Which occupied and virtual blocks of T1 and T2 matter: 8 electrons in 7 orbitals of selenium dioxide with its Se–O3 bond stretched to 3.50 Å

Selenium dioxide (O₂Se, SMILES O=[Se]=O, with its heavy atoms numbered from the left), with its Se–O3 bond stretched from 1.57 to 3.50 Å. It lies in the xy plane. Bond lengths in Å: O1–Se 1.57. We keep 8 electrons in 7 localized RHF/def2-SVP orbitals, and freeze the other 42. Filled in the mean field: 1 = σ(O1–Se), 2 = s(Se), 3 = πz(O1–Se), 4 = p(Se). Empty: 5 = πz*(O1–Se), 6 = p(O3), 7 = σ*(O1–Se).

H = Σ h_pq E_pq + ½ Σ (pq|rs)(E_pq E_rs − δ_qr E_ps), where E_pq = a_p†a_q + b_p†b_q, and a and b annihilate up and down electrons. Our bounds are for this finite model, defined by these rounded integrals, with h_pq = h_qp, (pq|rs) = (qp|rs) = (rs|pq) and all others zero. Repulsion integrals under 4 were replaced by their mean field. All energies are in millihartree.
h11 = −4343, h22 = −3367, h33 = −3327, h44 = −2921, h55 = −3018, h66 = −1179, h77 = −2959, h12 = −222, h16 = 5, h17 = −170, h26 = −41, h27 = 224, h35 = −144, h46 = −154, h67 = 3
(11|11) = 814, (11|22) = 343, (11|33) = 565, (11|44) = 354, (11|55) = 469, (11|66) = 139, (11|77) = 573, (22|22) = 514, (22|33) = 315, (22|44) = 435, (22|55) = 375, (22|66) = 163, (22|77) = 377, (33|33) = 512, (33|44) = 314, (33|55) = 442, (33|66) = 136, (33|77) = 447, (44|44) = 432, (44|55) = 344, (44|66) = 171, (44|77) = 358, (55|55) = 430, (55|66) = 144, (55|77) = 414, (66|66) = 792, (66|77) = 146, (77|77) = 476
(12|12) = 12, (13|13) = 62, (14|14) = 11, (15|15) = 19, (17|17) = 137, (23|23) = 26, (24|24) = 94, (25|25) = 63, (27|27) = 51, (34|34) = 9, (35|35) = 147, (37|37) = 26, (45|45) = 17, (46|46) = 7, (47|47) = 22, (57|57) = 25
(11|12) = 24, (11|16) = −5, (11|17) = 153, (11|26) = 5, (11|27) = −83, (11|35) = 129, (11|46) = 22, (22|12) = −6, (22|17) = −57, (22|26) = 10, (22|27) = 30, (22|35) = −79, (22|46) = 28, (33|12) = 15, (33|17) = 93, (33|26) = 4, (33|27) = −56, (33|35) = 118, (33|46) = 18, (44|12) = 10, (44|17) = −44, (44|26) = 6, (44|27) = −10, (44|35) = −53, (44|46) = 26, (55|12) = 7, (55|17) = 47, (55|26) = 6, (55|27) = −30, (55|35) = 48, (55|46) = 20, (66|16) = 4, (66|17) = −8, (66|24) = 28, (66|26) = −7, (66|27) = 5, (66|35) = −11, (66|46) = −51, (77|12) = 11, (77|17) = 72, (77|26) = 6, (77|27) = −38, (77|35) = 57, (77|46) = 22
(12|17) = −13, (12|27) = −22, (12|35) = −6, (13|15) = 20, (13|23) = 13, (13|25) = −20, (13|37) = 4, (13|57) = 33, (14|24) = 11, (14|47) = −14, (15|23) = −4, (15|37) = 19, (15|57) = 7, (17|27) = −15, (17|35) = 109, (17|46) = −4, (23|25) = −39, (23|37) = −14, (23|57) = 10, (24|26) = 9, (24|47) = −17, (25|37) = 14, (25|57) = −13, (27|35) = −19, (34|45) = −12, (35|46) = −4

We want the energy E of the lowest singlet to within 0.2, using only some blocks of the three-index conditions. A block takes each factor from one class of the mean field's orbitals: occupied (o), {1,2,3,4}; virtual (v), {5,6,7}. The variational 2-RDM (two-electron reduced density matrix) lower bound, or bootstrap, is a semidefinite program. Its unknowns are the one- and two-body moments (expectation values), and it minimizes ⟨H⟩ under conditions that the true state meets. The moments that it finds, the minimizer, need not be those of any state. They can be taken real, and averaged over spin rotations and the changes of orbitals' signs that leave H unchanged. We start with the sum rules ⟨N⟩ = 8, ⟨E_pq N⟩ = 8⟨E_pq⟩ and ⟨S²⟩ = 0, and with ⟨O†O⟩ ≥ 0 for every O that removes two electrons (the P condition), adds two (Q) or moves one (G). At each step we try further conditions, shortlist them, and from that list keep the cheapest that meets the target, or else the cheapest that gains at least three quarters as much as the best. A new block can be a matrix of its own, or share one with other blocks, which adds the entries between them. If it joins the last matrix that we kept, we count only the rise in cost.

For orbital 1, say, α1 = a1†a1, β1 = b1†b1, α1′ = 1 − α1, n1 = E11, m1 = 2 − n1, S1 is its spin, and z1 and d1 project on zero and double occupation. A configuration lists the number of electrons in each orbital. The upper bound comes from a trial state, here the lowest singlet eigenvector, at −16841.967. Its main configurations, with their weights rounded down, are 2222000 92.1%, 2202200 5.2%, 1212101 1.0%, 0222002 0.31%, 2212100 0.28%, 2112101 0.22%. Numbers are computed in floating point unless they are called proved. Proved bounds are rounded outwards. Unproved energies and gains can be off by 1 in their last digit, as we round them so that they add up. Working uses the printed numbers, an expectation value given without working uses the unrounded moments, and a 0 may be a small number rounded.

Step 1. P, Q and G give −16846.042, which leaves a gap of 4.075. We show a few of the moments, rounded, in units of 10⁻⁴. We mostly pick ones that differ a lot from the trial state's, or that a test below depends on.
moment | meaning | trial state | minimizer
n5 | electrons in πz*(O1–Se) | 1297 | 1404
z1 | σ(O1–Se) empty | 37 | 49
m2n6 | holes in s(Se) times electrons in p(O3) | 0 | 31
m4n6 | holes in p(Se) times electrons in p(O3) | 2 | 30
n5n7 | electrons in πz*(O1–Se) times electrons in σ*(O1–Se) | 172 | 287
S1·S3 | spin correlation of σ(O1–Se) and πz(O1–Se) | −37 | −54
E53² | a pair from πz(O1–Se) to πz*(O1–Se) | −4440 | −4641
Against the trial state, the minimizer changes the terms of H that move no electrons by +5.74. Among the others, it saves most on moving a pair from πz(O1–Se) to πz*(O1–Se) (−2.96), then a pair from σ(O1–Se) to σ*(O1–Se) (−2.71), then two electrons from σ(O1–Se) and πz(O1–Se) to πz*(O1–Se) and σ*(O1–Se) (−1.74).
With K = n5 + n6 + n7 electrons excited, ⟨K(K − 1)⟩/⟨K⟩ would be 1 for double excitations alone. It is 1.03 in the trial state and 1.22 in the minimizer, whose excitations come in larger bunches.

To find the numbered tests, we scan thousands of simple three-index inequalities at the minimizer, and pick a few that it breaks, favouring short ones with a large estimated gain.

Erdahl's T1 condition is ⟨O†O + OO†⟩ ≥ 0 for any sum O of products of three annihilators. The three-body terms cancel.
(1) This tests the spins and occupations of s(Se), p(Se) and p(O3) with the T1 operators u = a2a4b6 and v = a2b4a6, writing (u,v) for ⟨u†v + vu†⟩.
(u,u) = ⟨α2α4β6 + α2′α4′β6′⟩ = ⟨½ n6 + ¼ m2m4 − ¼ m2n6 − ¼ m4n6 + ⅓ S2·S4 − ⅓ S2·S6 − ⅓ S4·S6⟩ = ½(18) + ¼(2) − ¼(31) − ¼(30) + ⅓(0) − ⅓(0) − ⅓(−3) = −4.75, which is already impossible
(v,v) = ⟨α2β4α6 + α2′β4′α6′⟩ = ⟨½ n6 + ¼ m2m4 − ¼ m2n6 − ¼ m4n6 − ⅓ S2·S4 + ⅓ S2·S6 − ⅓ S4·S6⟩ = ½(18) + ¼(2) − ¼(31) − ¼(30) − ⅓(0) + ⅓(0) − ⅓(−3) = −4.75, which is already impossible
(u,v) = ⟨−a4†b6†b4a6⟩ = ⟨⅔ S4·S6⟩ = ⅔(−3) = −2
For O = u + v, (O,O) = −4.75 + (−4.75) + 2(−2) = −13.5, which is impossible. The trial state gives 0.1.

T2 is like T1, but for products of a creator followed by two annihilators.
(2) This tests the amplitude for moving two electrons from πz(O1–Se) and πz*(O1–Se) to σ(O1–Se) and σ*(O1–Se) with the T2 operators u = b1†a1a3, v = b5†a1a7 and w = b7†a3a7.
(u,u) = ⟨α1β1′α3 + α1′β1α3′⟩ = ⟨½ m1 − z1 + ⅔ S1·S3⟩ = ½(216) − 49 + ⅔(−54) = 23
(v,v) = ⟨α1β5′α7 + α1′β5α7′⟩ = ⟨½ n7 + ¼ m1n5 − ¼ m1n7 − ¼ n5n7 + ⅓ S1·S5 + ⅓ S1·S7 + ⅓ S5·S7⟩ = ½(292) + ¼(184) − ¼(337) − ¼(287) + ⅓(36) + ⅓(−70) + ⅓(−47) = 9
(w,w) = ⟨α3α7β7′ + α3′α7′β7⟩ = ⟨½ n7 − d7 + ⅔ S3·S7⟩ = ½(292) − 82 + ⅔(31) ≈ 85
(u,v) = ⟨−a7†b1†b5a3⟩ = ⟨−⅙ E13E75 − ⅓ E73E15⟩ = −⅙(−32) − ⅓(−25) ≈ 13.7
(u,w) = ⟨a1†b7†b1a7⟩ = ⟨−⅔ S1·S7⟩ = −⅔(−70) ≈ 47
(v,w) = ⟨−a1†b7†b5a3⟩ = ⟨−⅓ E13E75 − ⅙ E73E15⟩ = −⅓(−32) − ⅙(−25) ≈ 14.8
For O = 2u − v − w, (O,O) = 4(23) + 9 + 85 − 4(13.7) − 4(47) + 2(14.8) = −27.2, which is impossible. The trial state gives 41.

A condition's cost is its number of Lagrange multipliers: one for an equation or inequality, and r(r + 1)/2 for each spin block with r rows, which makes 3724 for P, Q and G. Its least eigenvalue is that of its matrix at the current minimizer, in the moments' units, with a row for each distinct product of operators. Its gain is the rise in the bound when we add it and solve again.
condition | cost | least eigenvalue | gain
T1 on ooo | 220 | 9188 | 0.000
T1 on oov | 1347 | −22 | 0.420
T1 on ovv | 744 | −4.1 | 0.018
T1 on vvv | 37 | 9211 | 0.000
T2 on o†oo | 2380 | −8.8 | 0.174
T2 on o†ov | 5832 | −16 | 0.763
T2 on o†vv | 744 | 9180 | 0.000
T2 on v†oo | 1347 | 9181 | 0.000
T2 on v†ov | 3294 | −24 | 0.293
T2 on v†vv | 423 | 3.4 | 0.000
We keep T2 on o†ov, and the gap falls to 3.312.

Step 2.
moment | meaning | trial state | minimizer
m3 | holes in πz(O1–Se) | 1245 | 1325
n5 | electrons in πz*(O1–Se) | 1297 | 1409
z4 | p(Se) empty | 13 | 21
m4n6 | holes in p(Se) times electrons in p(O3) | 2 | 26
E53² | a pair from πz(O1–Se) to πz*(O1–Se) | −4440 | −4586

(3) This tests the amplitude for moving an electron from πz(O1–Se) to πz*(O1–Se) with the T2 operators u = b4†a4a5, v = b4†a3a4 and w = b6†a5a6.
(u,u) = ⟨α4β4′α5 + α4′β4α5′⟩ = ⟨½ m4 − z4 + ⅔ S4·S5⟩ = ½(52) − 21 + ⅔(−7) ≈ 0.3
(v,v) = ⟨α3α4β4′ + α3′α4′β4⟩ = ⟨½ m4 − z4 + ⅔ S3·S4⟩ = ½(52) − 21 + ⅔(−2) ≈ 3.7
(w,w) = ⟨α5α6β6′ + α5′α6′β6⟩ = ⟨½ n6 − d6 + ⅔ S5·S6⟩ = ½(17) − 1 + ⅔(−7) ≈ 2.8
(u,v) = ⟨a5†a3α4′ − a5†a3β4′⟩ = ⟨−⅙ E53m4 + ⅓ E54E43⟩ = −⅙(−13) + ⅓(10) = 5.5
(u,w) = ⟨a4†b6†b4a6⟩ = ⟨−⅔ S4·S6⟩ = −⅔(−2) ≈ 1.3
(v,w) = 0
For O = 3u − 2v − w, (O,O) = 9(0.3) + 4(3.7) + 2.8 − 12(5.5) − 6(1.3) + 4(0) = −53.5, which is impossible. The trial state gives 3.2.

(4) This tests a diagonal element of T1 on s(Se), p(Se) and p(O3), with u = b2a4a6.
(u,u) = ⟨β2α4α6 + β2′α4′α6′⟩ = ⟨½ n6 + ¼ m2m4 − ¼ m2n6 − ¼ m4n6 − ⅓ S2·S4 − ⅓ S2·S6 + ⅓ S4·S6⟩ = ½(17) + ¼(4) − ¼(20) − ¼(26) − ⅓(1) − ⅓(1) + ⅓(−2) ≈ −3.3, which is impossible. The trial state gives 0.1.

From here on we list a block on its own only if its least eigenvalue is negative, and among the six lowest for single blocks. We try only a few shared matrices: up to five that add a block to the last matrix that we kept and, from step 3, up to two that pair new blocks of the other type, T1 or T2. Where there are more to choose from, we compare their least eigenvalues, and favour low ones. We solve with 14 conditions, and list 9.
condition | cost | least eigenvalue | gain
T1 on oov | 1347 | −8.3 | 0.144
T1 on ovv | 744 | −2.9 | 0.011
T2 on o†oo | 2380 | −1.6 | 0.022
T2 on v†ov | 3294 | −6.1 | 0.042
T2 on o†ov and o†oo in one matrix | 9676 | −24 | 0.999
T2 on o†ov and o†vv in one matrix | 4776 | −13 | 0.367
T2 on o†ov and v†oo in one matrix | 6819 | −8.8 | 0.642
T2 on o†ov and v†ov in one matrix | 11934 | −16 | 0.668
T2 on o†ov and v†vv in one matrix | 3447 | −6.3 | 0.289
The last addition has cut the gain of T2 on v†ov from 0.293 to 0.042. We keep T2 on o†ov and o†oo in one matrix, and the gap falls to 2.313.

Step 3.
moment | meaning | trial state | minimizer
d7 | σ*(O1–Se) doubly occupied | 58 | 74
m4 | holes in p(Se) | 26 | 61
n5 | electrons in πz*(O1–Se) | 1297 | 1384
m4n5 | holes in p(Se) times electrons in πz*(O1–Se) | 36 | 105
E71² | a pair from σ(O1–Se) to σ*(O1–Se) | −1172 | −1301

(5) This tests the amplitude for moving an electron from σ(O1–Se) to s(Se) with the T2 operators u = b7†a1a7, v = b1†a1a2 and w = b5†a3a7.
(u,u) = ⟨α1α7β7′ + α1′α7′β7⟩ = ⟨½ n7 − d7 + ⅔ S1·S7⟩ = ½(277) − 74 + ⅔(−76) ≈ 13.8
(v,v) = ⟨α1β1′α2 + α1′β1α2′⟩ = ⟨½ m1 − z1 + ⅔ S1·S2⟩ = ½(214) − 44 + ⅔(−3) = 61
(w,w) = ⟨α3β5′α7 + α3′β5α7′⟩ = ⟨½ n7 + ¼ m3n5 − ¼ m3n7 − ¼ n5n7 + ⅓ S3·S5 + ⅓ S3·S7 + ⅓ S5·S7⟩ = ½(277) + ¼(2430) − ¼(212) − ¼(208) + ⅓(−103) + ⅓(20) + ⅓(−21) ≈ 606
(u,v) = ⟨−a2†b7†b1a7⟩ = ⟨−⅙ E21n7 − ⅓ E71E27⟩ = −⅙(105) − ⅓(−136) ≈ 27.8
(u,w) = ⟨−a3†b7†b5a1⟩ = ⟨−⅓ E31E75 − ⅙ E71E35⟩ = −⅓(−490) − ⅙(613) ≈ 61
(v,w) = 0
For O = 9u − 4v − w, (O,O) = 81(13.8) + 16(61) + 606 − 72(27.8) − 18(61) + 8(0) ≈ −400, which is impossible. The trial state gives 479.

(6) This tests the spins and occupations of p(Se), πz*(O1–Se) and p(O3) with the T1 operators u = a4a5b6, v = a4b5a6 and w = b4a5a6.
(u,u) = ⟨α4α5β6 + α4′α5′β6′⟩ = ⟨½ m4 − ¼ m4n5 − ¼ m4n6 + ¼ n5n6 + ⅓ S4·S5 − ⅓ S4·S6 − ⅓ S5·S6⟩ = ½(61) − ¼(105) − ¼(26) + ¼(12) + ⅓(−9) − ⅓(−3) − ⅓(−1) ≈ −0.9, which is already impossible
(v,v) = ⟨α4β5α6 + α4′β5′α6′⟩ = ⟨½ m4 − ¼ m4n5 − ¼ m4n6 + ¼ n5n6 − ⅓ S4·S5 + ⅓ S4·S6 − ⅓ S5·S6⟩ = ½(61) − ¼(105) − ¼(26) + ¼(12) − ⅓(−9) + ⅓(−3) − ⅓(−1) ≈ 3.1
(w,w) = ⟨β4α5α6 + β4′α5′α6′⟩ = ⟨½ m4 − ¼ m4n5 − ¼ m4n6 + ¼ n5n6 − ⅓ S4·S5 − ⅓ S4·S6 + ⅓ S5·S6⟩ = ½(61) − ¼(105) − ¼(26) + ¼(12) − ⅓(−9) − ⅓(−3) + ⅓(−1) ≈ 4.4
(u,v) = ⟨−a5†b6†b5a6⟩ = ⟨⅔ S5·S6⟩ = ⅔(−1) ≈ −0.7
(u,w) = ⟨−a4†b6†b4a6⟩ = ⟨⅔ S4·S6⟩ = ⅔(−3) = −2
(v,w) = ⟨−a4†b5†b4a5⟩ = ⟨⅔ S4·S5⟩ = ⅔(−9) = −6
For O = u + v + w, (O,O) = −0.9 + 3.1 + 4.4 + 2(−0.7) + 2(−2) + 2(−6) = −10.8, which is impossible. The trial state gives 10.7.

We solve with 14 conditions, and list 9.
condition | cost | least eigenvalue | gain
T1 on oov | 1347 | −4.2 | 0.034
T1 on ovv | 744 | −3.8 | 0.026
T2 on v†ov | 3294 | −4.7 | 0.029
T2 on o†ov, o†oo and o†vv in one matrix | 7368 | −7.1 | 0.312
T2 on o†ov, o†oo and v†oo in one matrix | 10323 | −16 | 1.009
T2 on o†ov, o†oo and v†ov in one matrix | 17406 | −16 | 0.687
T2 on o†ov, o†oo and v†vv in one matrix | 5391 | −11 | 0.312
T1 on ooo and ovv in one matrix | 1732 | −9.5 | 0.164
T1 on oov and ovv in one matrix | 4035 | −7.9 | 0.117
We keep T2 on o†ov, o†oo and v†oo in one matrix, and the gap falls to 1.304.

Step 4.
moment | meaning | trial state | minimizer
m4 | holes in p(Se) | 26 | 51
n5 | electrons in πz*(O1–Se) | 1297 | 1351
m4n5 | holes in p(Se) times electrons in πz*(O1–Se) | 36 | 73
m4n6 | holes in p(Se) times electrons in p(O3) | 2 | 22
E71² | a pair from σ(O1–Se) to σ*(O1–Se) | −1172 | −1251
Against the trial state, the minimizer changes the terms of H that move no electrons by +2.87. Among the others, it saves most on moving a pair from σ(O1–Se) to σ*(O1–Se) (−1.09), then two electrons from σ(O1–Se) and πz(O1–Se) to πz*(O1–Se) and σ*(O1–Se) (−0.66), then an electron from πz(O1–Se) to πz*(O1–Se) (−0.64).

(7) This tests the amplitude for moving an electron from πz(O1–Se) to πz*(O1–Se) with the T1 operators u = a4a5a6 and v = a3a4a6.
(u,u) = ⟨α4α5α6 + α4′α5′α6′⟩ = ⟨½ m4 − ¼ m4n5 − ¼ m4n6 + ¼ n5n6 + ⅓ S4·S5 + ⅓ S4·S6 + ⅓ S5·S6⟩ = ½(51) − ¼(73) − ¼(22) + ¼(8) + ⅓(−5) + ⅓(−6) + ⅓(−4) = −1.25, which is already impossible
(v,v) = ⟨α3α4α6 + α3′α4′α6′⟩ = ⟨½ n6 + ¼ m3m4 − ¼ m3n6 − ¼ m4n6 + ⅓ S3·S4 + ⅓ S3·S6 + ⅓ S4·S6⟩ = ½(16) + ¼(14) − ¼(7) − ¼(22) + ⅓(−4) + ⅓(−1) + ⅓(−6) ≈ 0.6
(u,v) = ⟨a5†a3α4′ − a5†a3α6⟩ = ⟨⅙ E53m4 − ⅙ E53n6 + ⅙ E54E43 + ⅙ E63E56⟩ = ⅙(−16) − ⅙(2) + ⅙(2) + ⅙(7) = −1.5
For O = 2u + v, (O,O) = 4(−1.25) + 0.6 + 4(−1.5) = −10.4, which is impossible. The trial state gives 13.2.

We solve with 12 conditions, and list 8.
condition | cost | least eigenvalue | gain
T1 on oov | 1347 | −0.73 | 0.002
T1 on ovv | 744 | −1.4 | 0.004
T2 on v†ov | 3294 | −1.8 | 0.006
T2 on o†ov, o†oo, v†oo and o†vv in one matrix | 9312 | −2.5 | 0.153
T2 on o†ov, o†oo, v†oo and v†ov in one matrix | 21510 | −8.1 | 0.549
T2 on o†ov, o†oo, v†oo and v†vv in one matrix | 6849 | −14 | 0.469
T1 on oov and ovv in one matrix | 4035 | −8.2 | 0.085
T1 on ooo and ovv in one matrix | 1732 | −4.5 | 0.032
We keep T2 on o†ov, o†oo, v†oo and v†vv in one matrix, and the gap falls to 0.835.

Step 5. The unit is now 10⁻⁵.
moment | meaning | trial state | minimizer
m4 | holes in p(Se) | 263 | 357
n7 | electrons in σ*(O1–Se) | 2567 | 2754
m4n5 | holes in p(Se) times electrons in πz*(O1–Se) | 364 | 521
E71² | a pair from σ(O1–Se) to σ*(O1–Se) | −11717 | −12231
E53m4 | an electron from πz(O1–Se) to πz*(O1–Se), times holes in p(Se) | −16 | −133

(8) This tests the amplitude for moving an electron from πz(O1–Se) to πz*(O1–Se) with the T1 operators u = a3a4a6 and v = a4a5a6.
(u,u) = ⟨α3α4α6 + α3′α4′α6′⟩ = ⟨½ n6 + ¼ m3m4 − ¼ m3n6 − ¼ m4n6 + ⅓ S3·S4 + ⅓ S3·S6 + ⅓ S4·S6⟩ = ½(35) + ¼(106) − ¼(23) − ¼(53) + ⅓(−11) + ⅓(−4) + ⅓(−10) ≈ 16.7
(v,v) = ⟨α4α5α6 + α4′α5′α6′⟩ = ⟨½ m4 − ¼ m4n5 − ¼ m4n6 + ¼ n5n6 + ⅓ S4·S5 + ⅓ S4·S6 + ⅓ S5·S6⟩ = ½(357) − ¼(521) − ¼(53) + ¼(38) + ⅓(−7) + ⅓(−10) + ⅓(−4) = 37.5
(u,v) = ⟨a5†a3α4′ − a5†a3α6⟩ = ⟨⅙ E53m4 − ⅙ E53n6 + ⅙ E54E43 + ⅙ E63E56⟩ = ⅙(−133) − ⅙(17) + ⅙(−46) + ⅙(−17) = −35.5
For O = 3u + 2v, (O,O) = 9(16.7) + 4(37.5) + 12(−35.5) ≈ −126, which is impossible. The trial state gives 133.

We solve with 10 conditions, and list 5.
condition | cost | least eigenvalue | gain
T1 on oov | 1347 | −2.4 | 0.001
T2 on o†ov, o†oo, v†oo, v†vv and o†vv in one matrix | 10392 | −32 | 0.234
T2 on o†ov, o†oo, v†oo, v†vv and v†ov in one matrix | 23778 | −138 | 0.535
T1 on oov and ovv in one matrix | 4035 | −36 | 0.023
T1 on oov and vvv in one matrix | 1786 | −5.2 | 0.003
We keep T2 on o†ov, o†oo, v†oo, v†vv and v†ov in one matrix, and the gap falls to 0.300.

Step 6. The unit is now 10⁻⁴.
moment | meaning | trial state | minimizer
m4 | holes in p(Se) | 26 | 32
n7 | electrons in σ*(O1–Se) | 257 | 264
m4n5 | holes in p(Se) times electrons in πz*(O1–Se) | 36 | 47
E53 | an electron from πz(O1–Se) to πz*(O1–Se) | −535 | −527
E71² | a pair from σ(O1–Se) to σ*(O1–Se) | −1172 | −1194

We solve with 8 conditions, and list 4.
condition | cost | least eigenvalue | gain
T1 on oov | 1347 | −0.04 | 0.000
T2 on o†ov, o†oo, v†oo, v†vv, v†ov and o†vv in one matrix | 13416 | −1.6 | 0.223
T1 on oov and vvv in one matrix | 1786 | −0.12 | 0.000
T1 on ooo and oov in one matrix | 2599 | −0.06 | 0.000
We keep T2 on o†ov, o†oo, v†oo, v†vv, v†ov and o†vv in one matrix, and the gap falls to 0.077.

T2′ extends T2 by letting each of its two squares add its own single annihilators, on any of the same orbitals, to O.
These six additions cost 69874, and meet the target. For comparison, P, Q and G would leave 2.532 with all of T1 at a cost of 6958, or 0.077 with all of T2′ at a cost of 74781.

For the conditions that we kept, the Lagrange multipliers write H as a constant plus terms with nonnegative expectation values (a sum-of-squares certificate, too long to print). Rounding them and the trial state, checking in exact arithmetic and rounding the result outwards proves −16842.045 ≤ E ≤ −16841.967.
Evaluating the certificate in the trial state shows where the remaining gap is, rounded so as to add up: 0.002 in Q and 0.075 in T2 on o†ov, o†oo, v†oo, v†vv, v†ov and o†vv in one matrix. The other conditions have under 0.001 each.